Bounds on the magnetization curve of the spin-3/2 Heisenberg antiferromagnet on the J₁–J₂ square lattice, J = (1, 3/4)

Spins 3/2 sit on the infinite J₁–J₂ square lattice. Its 2D cell has one site (A), and A(1,0) is A shifted by (1,0) cells. Each cell's four bonds form two symmetry classes:
class 1, J₁ = 1: A–A(1,0), A–A(0,1) (first neighbours, making a connected net)
class 2, J₂ = 3/4: A–A(1,1), A–A(1,−1) (second neighbours, making separate nets)
H = Σ J Sᵢ·Sⱼ − h Σ Sᶻᵢ counts each bond once, with ħ = 1. Bound the ground-state energy per site e at every h ≥ 0, and the field h* at which all spins become polarized.

Decimal bounds and ranges are rounded outwards (lower ends down, upper ends up). Gaps come from the rounded bounds.

Let c₁, c₂ be the mean of ⟨S·S⟩ over each class, and m that of ⟨Sᶻ⟩. Then e = 2c₁ + (3/2)c₂ − hm. A piece with total spin T has Tᶻ ≤ T, so any rising line under its levels, plotted against T, is an operator inequality in Tᶻ. Averaged over the piece's symmetry copies, it holds for these means in any state. S₁, S₂, … are a piece's spins as listed, and a sum of spins shares its letter with its quantum number.

The bond A–A(1,0) has levels −15/4, −11/4, −3/4, 9/4 at T = 0, 1, 2, 3, so c₁ ≥ max[−15/4, 2m − 15/4, 4m − 19/4, 6m − 27/4].
The bond A–A(1,1) likewise gives c₂ ≥ max[−15/4, 2m − 15/4, 4m − 19/4, 6m − 27/4].
(a) On the tetrahedron {A, A(1,0), A(0,−1), A(1,−1)}, T = S₁+S₂+S₃+S₄ gives S₁·S₂ + S₁·S₃ + S₁·S₄ + S₂·S₃ + S₂·S₄ + S₃·S₄ = (1/2)T(T+1) − 15/2. Its lowest level for each T is −15/2, −13/2, −9/2, −3/2, 5/2, 15/2, 27/2 at T = 0, 1, 2, 3, 4, 5, 6, and Tᶻ averages to 4m. So
  4c₁ + 2c₂ ≥ max[−15/2, 4m − 15/2, 8m − 17/2, 12m − 21/2, 16m − 27/2, 20m − 35/2, 24m − 45/2].

Minimizing e under these, with c₁ ≤ 9/4, c₂ ≤ 9/4 and |m| ≤ 3/2, gives a broken line:
h | optimal c₁, c₂ | optimal m | e ≥
0 to 3 | 0, −15/4 | 0 | −45/8
3 to 5 | 0, −13/4 | 1/4 | −39/8 − (1/4)h
5 to 8 | 1/4, −11/4 | 1/2 | −29/8 − (1/2)h
8 to 10 | 1/2, −7/4 | 3/4 | −13/8 − (3/4)h
10 to 13 | 1, −3/4 | 1 | 7/8 − h
13 to 15 | 3/2, 3/4 | 5/4 | 33/8 − (5/4)h
above 15 | 9/4, 9/4 | 3/2 | 63/8 − (3/2)h
As e is concave in h, and its slope is at least −3/2, only the corners need proof, each by a positive combination of the inequalities. For example:
  h = 0: e = (1/2)c₂ + (2c₁ + c₂) ≥ −15/8 − 15/4 = −45/8
  h = 8: e = (1/2)(c₂ − 4m) + (2c₁ + c₂ − 6m) ≥ −19/8 − 21/4 = −61/8
  h = 15: e = (1/2)(c₂ − 6m) + (2c₁ + c₂ − 12m) ≥ −27/8 − 45/4 = −117/8

Trial states give upper bounds. In the cone state the spins have an azimuth advancing by 0° and 180° per cell along the axes, and one polar angle θ. So e ≤ −(27/8) sin²θ + (63/8) cos²θ − (3/2)h cos θ, which is least at cos θ = (1/15)h, up to 1.
State 1 has all spins up: c₁ = 9/4, c₂ = 9/4 and m = 3/2, so e ≤ 63/8 − (3/2)h.

The pieces are added one at a time below. Gaps are relative to 3.375, the size of the trial energy at h = 0. The last column is what the inequalities allow once e is at most the trial energy, before that is rounded.
h | e ≥ from bonds | with (a) | e ≤ | gap | m over its saturated value
0 | −13.125 | −5.625 | −3.375 (cone) | 67% | ≤ 0.36
2.5 | −13.125 | −5.625 | −3.687 (cone) | 57% | ≤ 0.48
5 | −13.125 | −6.125 | −4.625 (cone) | 44% | ≤ 0.60
7.5 | −13.375 | −7.375 | −6.187 (cone) | 35% | 0.08 to 0.72
10 | −14.625 | −9.125 | −8.375 (cone) | 22% | 0.30 to 0.84
12.5 | −15.875 | −11.625 | −11.187 (cone) | 13% | 0.55 to 0.92

Above h = 15 the lower bound equals the polarized state's energy, so h* ≤ 15. The cone is lower than that state up to h = 15. So h* = 15 exactly.